Delsarte–Yudin bounds for 85 particles on the sphere S³ with the logarithmic repulsion −ln r

N = 85 classical particles lie on the unit sphere in ℝ⁴, and r is the chord between two. The energy E sums −ln r over all 3570 pairs, and E₀ is its minimum.

Bounds are rounded outwards (lower ones down, upper ones up). Gaps come from the printed bounds, and shares of the gap are rounded so that they add up.

With t = x·y = 1 − r²/2, a pair has f(t) = −½ ln(2 − 2t). The zonal polynomials of S³ are P₁ = t, P₂ = (4t² − 1)/3, P₃ = 2t³ − t, P₄ = (16t⁴ − 12t² + 1)/5, P₅ = (16t⁵ − 16t³ + 3t)/3, P₆ = (64t⁶ − 80t⁴ + 24t² − 1)/7, … By the addition theorem, each structure factor S_k = 1 + (2/85) Σ_pairs P_k(t) is a sum of squares. For h = Σ c_k P_k,
E = 3612.5 c₀ − 42.5 h(1) + Σ_pairs (f − h) + 42.5 Σ_(k≥1) c_k S_k,
so E₀ ≥ 3612.5 c₀ − 42.5 h(1) if h ≤ f and c₁, c₂, … ≥ 0.

Where should h touch f? The uniform moments are ⟨t^j⟩ = 0, 1/4, 0, 1/8, 0, 5/64, 0, 7/128, 0, … If S₁ to S_m vanished, a particle's 84 partners would have Σ t^j = 85⟨t^j⟩ − 1 = −1, 81/4, −1, 77/8, −1, 361/64, −1, 467/128, −1, … up to j = m. Rule m, the Gauss or Radau quadrature for these sums, puts w partners at each root t of a polynomial. As f's derivatives are nonnegative, its Hermite interpolant there is an h ≤ f. Each has c_k ≥ 0, and proves E₀ ≥ 42.5 Σ w f. The last column is the rule's own 1 + Σ w P_(m+1)(t), which no real configuration can make negative. All entries are calculated from the unrounded t and w.
m | polynomial | t (w) | f(t) | lower bound | S_(m+1)
1 | 84t + 1 | −0.012 (84) | −0.3525 | −1259 | −27
2 | (t + 1)(332t − 77) | −1 (16.63), 0.232 (67.37) | −0.6931, −0.2146 | −1105 | −30
3 | 320t² + 12t − 77 | −0.510 (41.41), 0.472 (42.59) | −0.5525, −0.02711 | −1021.6 | −15
4 | (t + 1)(462t² − 130t − 77) | −1 (5.86), −0.291 (46.17), 0.573 (31.97) | −0.6931, −0.4743, 0.07833 | −997.0 | −16
5 | 142t³ + 12t² − 67t − 2 | −0.716 (20.34), −0.030 (41.28), 0.661 (22.37) | −0.6166, −0.3612, 0.1947 | −981.8 | −9.4
6 | (t + 1)(208t³ − 54t² − 78t + 9) | −1 (2.67), −0.556 (26.86), 0.111 (36.66), 0.705 (17.8) | −0.6931, −0.5675, −0.2880, 0.2632 | −976.24 | −9.2
7 | 176t⁴ + 32t³ − 120t² − 12t + 9 | −0.819 (10.84), −0.346 (28.81), 0.244 (30.2), 0.739 (14.15) | −0.6458, −0.4950, −0.2065, 0.3250 | −973.10 | −5.2
8 | (t + 1)(240t⁴ − 32t³ − 144t² + 12t + 9) | −1 (1.36), −0.708 (15.48), −0.225 (28.3), 0.312 (26.32), 0.754 (12.55) | −0.6931, −0.6143, −0.4480, −0.1592, 0.3542 | −972.113 | −3.4
9 | 160t⁵ + 80t⁴ − 128t³ − 48t² + 18t + 3 | −0.891 (5.31), −0.582 (17.2), −0.136 (25.97), 0.349 (23.68), 0.760 (11.85) | −0.6650, −0.5760, −0.4104, −0.1317, 0.3666 | −971.819 | 1.5
At m = 10, the rule has a root outside (−1, 1). Rule 9 has S₁₁ = 8.5, S₁₂ = 0.26, S₁₃ = −4.4, S₁₄ = 1.6, S₁₅ = 0.77.

For an explicit h of degree 5, round the nodes to −0.7, −0.7, 0, 0, 0.7, 0.7 (doubled where h is tangent). Calculated unrounded and shown to 4 decimals, f's divided differences are
order 0: −0.6119, −0.6119, −0.3466, −0.3466, 0.2554, 0.2554
order 1: 0.2941, 0.379, 0.5, 0.86, 1.6667
order 2: 0.1213, 0.1728, 0.5143, 1.1524
order 3: 0.0736, 0.2439, 0.9116
order 4: 0.1216, 0.477
order 5: 0.2538
h = −0.6119 + 0.2941(t + 0.7) + 0.1213(t + 0.7)² + 0.0736(t + 0.7)²t + 0.1216(t + 0.7)²t² + 0.2538(t + 0.7)²t²(t − 0.7)
= −0.3466 + 0.5t + 0.1969t² + 0.1195t³ + 0.2993t⁴ + 0.2538t⁵
= −0.2599 + 0.6391 P₁ + 0.316 P₂ + 0.1867 P₃ + 0.0935 P₄ + 0.0476 P₅.
Here f − h = (t + 0.7)²t²(t − 0.7)² f⁽⁶⁾(ξ)/720 ≥ 0, h(1) = 1.023 and E₀ ≥ −983.

Rule 9 violates S₁₃ ≥ 0. Linear programs go further, with h ≤ f proved in interval arithmetic.
degree | k > 9 held at S_k ≈ 0 | nearest shells t (w) with w ≥ 0.01, uncertified | lower bound | next S_k ≤ −0.002 (k ≤ 28) | seconds
13 | 13 | −0.048 (18.55), 0.364 (22.08), 0.761 (11.67) | −971.769 | S₁₄ = −2.0 | 0.04
14 | 12, 13, 14 | 0.017 (13.83), 0.372 (21.08), 0.762 (11.6) | −971.756 | S₁₅ = −2.9 | 0.06
15 | 12, 13, 14, 15 | 0.152 (11.22), 0.394 (17.64), 0.763 (11.45) | −971.727 | S₁₆ = −0.56 | 0.05
16 | 12, 13, 14, 15, 16 | 0.172 (11.4), 0.399 (16.81), 0.763 (11.42) | −971.724 | S₂₀ = −0.78 | 0.05
28 | 12, 13, 14, 15, 16, 20, 24, 25 | 0.186 (11.11), 0.401 (16.39), 0.763 (11.41) | −971.723 | – | 0.09

The best of 1000 numerical descents has, numerically, 44 kinds of site, with t from −1 to 0.829. Its verified energy gives −971.723 ≤ E₀ ≤ −971.420. Random positions average −892.50, so the correlation energy (the amount that the upper bound saves) is 78.92. Relative to the correlation energy, the gap is 364% at degree 1, 169% at 2, 64% at 3, 32% at 4, 13% at 5, 6.1% at 6, 2.1% at 7, 0.88% at 8, 0.51% at 9, 0.44% at 13, 0.43% at 14, 0.39% at 15, 0.39% at 16 and 0.38% at 28.

Of the remaining gap of 0.303, Σ (f − h) supplies 50.3% (all shares are uncertified, and from unrounded values). Here the trial's pairs are assigned to the relaxed optimum's nearest shell in t, for the first 7 of 10:
r | partners, relaxed | partners, trial | share of gap
0.688 | 11.4 | 11.69 | 44.3%
1.094 | 16.4 | 15.22 | 5.1%
1.276 | 11.1 | 12.33 | 0.2%
1.464 | 3.68 | 7.08 | under 0.1%
1.540 | 18.6 | 14.28 | under 0.1%
1.710 | 6.53 | 6.92 | under 0.1%
1.776 | 4.58 | 5.51 | under 0.1%
The S_k supply 49.7%, with 17.6% from those that the next table leaves out. Forbidding P_k at degree 28 adds the last column to the relative gap. A 0 means zero within the solvers' tolerance.
k | c_k | relaxed S_k | trial S_k | share of gap | loss
1 | 0.651 | 0 | 0 | 0% | 1400%
2 | 0.343 | 0 | 8.2×10⁻⁵ | 0.4% | 304%
7 | 0.0248 | 0 | 0.010 | 3.6% | 5.0%
8 | 0.00998 | 0 | 0.028 | 3.9% | 1.3%
9 | 0.00256 | 0 | 0.30 | 11.0% | 0.26%
10 | 0 | 3.2 | 4.2 | 0% | 0
11 | 0 | 5.2 | 2.5 | 0% | 0
12 | 0.000694 | 0 | 0.67 | 6.6% | 0.0064%
13 | 0.00113 | 0 | 0.41 | 6.6% | 0.088%

No slack term can exceed the gap, so a ground state has every r ≥ 0.24 (by interval bounds on the last f − h; the trial's least is 0.584) and S₁ ≤ 0.303/(42.5c₁) ≤ 0.011, or |Σx| ≤ 0.97.